Barta's bound for the XXZ model on a 9-site fragment of the face-centred cubic lattice

For 9 spins 1/2, H = Σ (−SᵢˣSⱼˣ − SᵢʸSⱼʸ − 0.5 SᵢᶻSⱼᶻ) over 13 bonds: 1–2, 1–4, 1–5, 2–5, 3–4, 3–6, 4–5, 4–6, 6–7, 6–8, 7–8, 7–9, 8–9. Bound the lowest energy E with total Sᶻ = 1/2, and the step from E to the lowest energy with Sᶻ = 3/2.

Bounds are rounded outwards (lower ones down, upper ones up) unless marked “about”, and the stars' minima are rounded down. Errors and the step's range come from the printed bounds.

Every exchange element is −1/2, though the graph has odd loops, so E ≥ min Hψ/ψ for any ψ > 0 on the 126 configurations with 4 spins down. If a counts antiparallel bonds, ψ = 1 has Hψ/ψ = −1.625 − 0.25a. As a is at most 10 and averages 13×2×4×5/(9×8) = 65/9, −4.125 ≤ E ≤ −3.430.

Take ψ = tᵃ with t = 1.07. Exchanging an antiparallel bond's spins adds −½t^(the change in a) to the diagonal energy. The worst configuration at each a:
a | configurations | down spins of the worst | Hψ/ψ
10 | 3 | {2,4,6,9} | 0.875 − ½(8t⁻¹ + 2t⁻²) ≥ −3.737
9 | 20 | {2,4,6,7} | 0.625 − ½(2t + 2 + 4t⁻¹ + t⁻²) ≥ −3.751
8 | 43 | {1,4,6,7} | 0.375 − ½(4t + 4) ≥ −3.765
7 | 28 | {2,3,6,7} | 0.125 − ½(2t² + 4t + 1) ≥ −3.660
6 | 12 | {2,6,7,8} | −0.125 − ½(t⁴ + t² + 4t) ≥ −3.493
5 | 12 | {1,3,4,6} | −0.375 − ½(3t³ + t + 1) ≥ −3.248
4 | 6 | {1,3,4,5} | −0.625 − ½(t⁴ + t² + 2t) ≥ −2.923
2 | 2 | {1,2,4,5} | −1.125 − ½(t⁴ + t²) ≥ −2.353
So E ≥ −3.765. Raising t worsens the row a = 8, and lowering it a = 9. Numerically, those values of a hold 42% and 26% of the true state's weight.

For comparison, a star of d bonds with Sᶻ = m has its lowest level at −Δ/4 − ½√((d+1)²/4 + (Δ² − 1)m²) if |m| ≤ (d − 1)/2, where Δ = −0.5 is the zz coupling. Its polarized states, at Δd/4, lie higher. H is half the sum of the stars of 2, 3 and 4 bonds around every site, with the minima 0.125 − ½√(1.5² − 0.75×0.5²), 0.125 − 4/4 and 0.125 − ½√(2.5² − 0.75×0.5²), so E ≥ ½(−3×0.594 − 4×0.875 − 2×1.107) = −3.748.

The eigenvector certifies −3.54532 ≤ E ≤ −3.54531. Barta's and Rayleigh's bounds, each optimized, with parameters counted after symmetry and errors relative to that upper end:
  tᵃ (1 parameter): −3.758 (6.0%) and −3.507 (1.1%)
  a factor per bond and site (8 parameters): −3.656 (3.1%) and −3.528 (0.49%)
  + pairs at distance 2 (11 parameters): −3.5532 (0.22%) and −3.54528 (<0.001%)
  + all pairs (12 parameters): −3.5508 (0.15%) and −3.54528 (<0.001%)
Rayleigh's best t is about 1.141, and at its unrounded value Barta's bound is about −4.0.

With 3 spins down, such functions give [−3.3626, −3.35528]. So by them alone the step lies between −3.3626 + 3.54528 = 0.18268 and −3.35528 + 3.5508 = 0.19552. That sector's eigenvector certifies [−3.35538, −3.35537], and the two eigenvectors narrow the difference to [0.18993, 0.18995].